The saturation field of the Kondo–Hubbard model on the kagome lattice

Spin-½ electrons move on an infinite two-dimensional lattice with sites A, B and C in each cell. Each site i also has a localized spin ½, labelled i′. Each cell's bonds, with the far end's cell offset in brackets, are A–B, A–C, B–C, B–A(1,0), C–A(0,1), B–C(1,−1). Each site has four bonds.

  H = −Σ_bonds t T_ij + Σ_sites [U d_i + J_K S_i·S_i′],

with T_ij = Σ_σ (c†_iσ c_jσ + h.c.), n_i = n_i↑ + n_i↓, d_i = n_i↑ n_i↓ and S_i the spin at i. Here t = 1, U = 6 and J_K = −8. There is n = 1 electron per site. A field adds −ω times the total Sᶻ. What is the least ω = ω_c at which the state with all spins up is a ground state?

Bounds are rounded outwards (lower ones down, upper ones up), and Lanczos's values of Δ up. Percentages come from the printed bounds.

A lower bound on ω_c. The polarized state cannot hop, and is an eigenstate of H with energy −2 per site. If one flipped spin changes H by Δ, a dilute gas of them wins for ω < −Δ. Apply S⁻_A + S⁻_A′ − S⁻_B − S⁻_B′, summed over the cells R with phase exp(ik·R) at k = (0, π). Lanczos's recursion from this state has the diagonal elements 0, 10, 9.25, 14041/1264, ≈9.1344 and squared couplings 6, 16, 79/12, ≈8.5329. Numbers marked ≈ are rounded from exact fractions, which the later steps use. Two vectors give Δ = 5 − √(25 + 6) ≤ −0.5677, and further ones −0.6630, −0.6696 and −0.6701.
A larger basis has every configuration, up to translation, that H reaches in a few steps from a flip within one site. At k = (2π/3, −2π/3) the proved bounds are:
steps | configurations | ω_c is at least
1 | 18 | 0.6221
2 | 42 | 0.6656
3 | 84 | 0.6702
4 | 138 | 0.6703
Going on to 888 configurations adds nothing at this precision.
The flip can also fall apart. A hole at k = (0, 0) changes H by at most 0.0000, and a distant down electron at k = (0, 0) by at most 4.0000, which together prove nothing.

An upper bound. Spread the terms of one cell of H − ωSᶻ − μ Σ n_i over equivalent places in a cluster operator h. The whole is then a positive sum of symmetric copies of h, so if all spins up is lowest in each, it is an exact ground state. The table has the least ω for which this was proved, with each type of term's total shared equally and with the shares optimized. All sites are equivalent. Sites are named by position, so B10 is site B of cell (1,0).
row | sites | bonds | equal weights | optimized | excess over 0.6703 | seconds
(a) | A00 B00 | 1 | 3.124 | 3.124 | 366% | <0.1
(b) | A00 B00 C00 | 3 | 1.335 | 1.335 | 99% | 0.1
(c) | A00 B00 C00 A01 | 4 | 1.862 | 1.191 | 78% | 0.9

Row (a), with sites numbered from 1 as listed, has bonds 12. At ω = 3.13 and μ = 0.443, take
  h = −6 T_12 − 24(S_1·S_1′ + S_2·S_2′)/2 + 18(d_1 + d_2)/2 − 1.329(n_1 + n_2)/2 − 9.39(Sᶻ_1 + Sᶻ_2)/2 − 9.39(Sᶻ_1′ + Sᶻ_2′)/2.
All spins up has −16.719. With Sᶻ lower by ½, 1, 3/2, … the lowest levels exceed that by about 0.01, 0.01, 4.71, 3.81, 9.40, 9.40, 14.10, 18.78. So ω_c ≤ 3.13. The table's 3.124 has a separate certificate, not shown, with less rounded coefficients.

Row (b) has bonds 12 13 23. At ω = 1.34 and μ = 0.613, take
  h = −6(T_12 + T_13 + T_23)/3 − 24(S_1·S_1′ + S_2·S_2′ + S_3·S_3′)/3 + 18(d_1 + d_2 + d_3)/3 − 1.839(n_1 + n_2 + n_3)/3 − 4.02(Sᶻ_1 + Sᶻ_2 + Sᶻ_3)/3 − 4.02(Sᶻ_1′ + Sᶻ_2′ + Sᶻ_3′)/3.
All spins up has −11.859. The levels exceed that by about 1.28, 0.005, 0.01, 0.82, 1.07, 1.93, 2.41, 3.50, 4.03, 5.37, 7.98, 8.04. So ω_c ≤ 1.34. The table's 1.335 has a separate certificate.

Row (c) has bonds 12 13 23 34. At ω = 1.2 and μ = 2.203, take
  h = −1.507 T_12 − 3.751(T_13 + T_23)/2 − 0.742 T_34 − 11.643(S_1·S_1′ + S_2·S_2′)/2 − 9.057 S_3·S_3′ − 3.3 S_4·S_4′ + 8.574(d_1 + d_2)/2 + 10.858 d_3 − 1.432 d_4 − 2.611(n_1 + n_2)/2 − 4.689 n_3 + 0.691 n_4 − 2.31(Sᶻ_1 + Sᶻ_2)/2 − 1.295 Sᶻ_3 + 0.005 Sᶻ_4 − 1.746(Sᶻ_1′ + Sᶻ_2′)/2 − 1.355 Sᶻ_3′ − 0.499 Sᶻ_4′.
All spins up has −16.209. The levels exceed that by about 0.004, 0.007, 0.01, 0.11, 0.53, 0.32, 1.09, 0.88, 2.00, 1.82, 3.16, 3.03, 4.76, 4.82, 7.17, 7.20. So ω_c ≤ 1.2. The table's 1.191 has a separate certificate.

Row (c) is best, and equal weights reach only 1.335. Result: 0.6703 ≤ ω_c ≤ 1.191. So no larger complex can lie more than 0.5207 per flip below the best of the trial states. The upper bound comes from the separate certificate for row (c).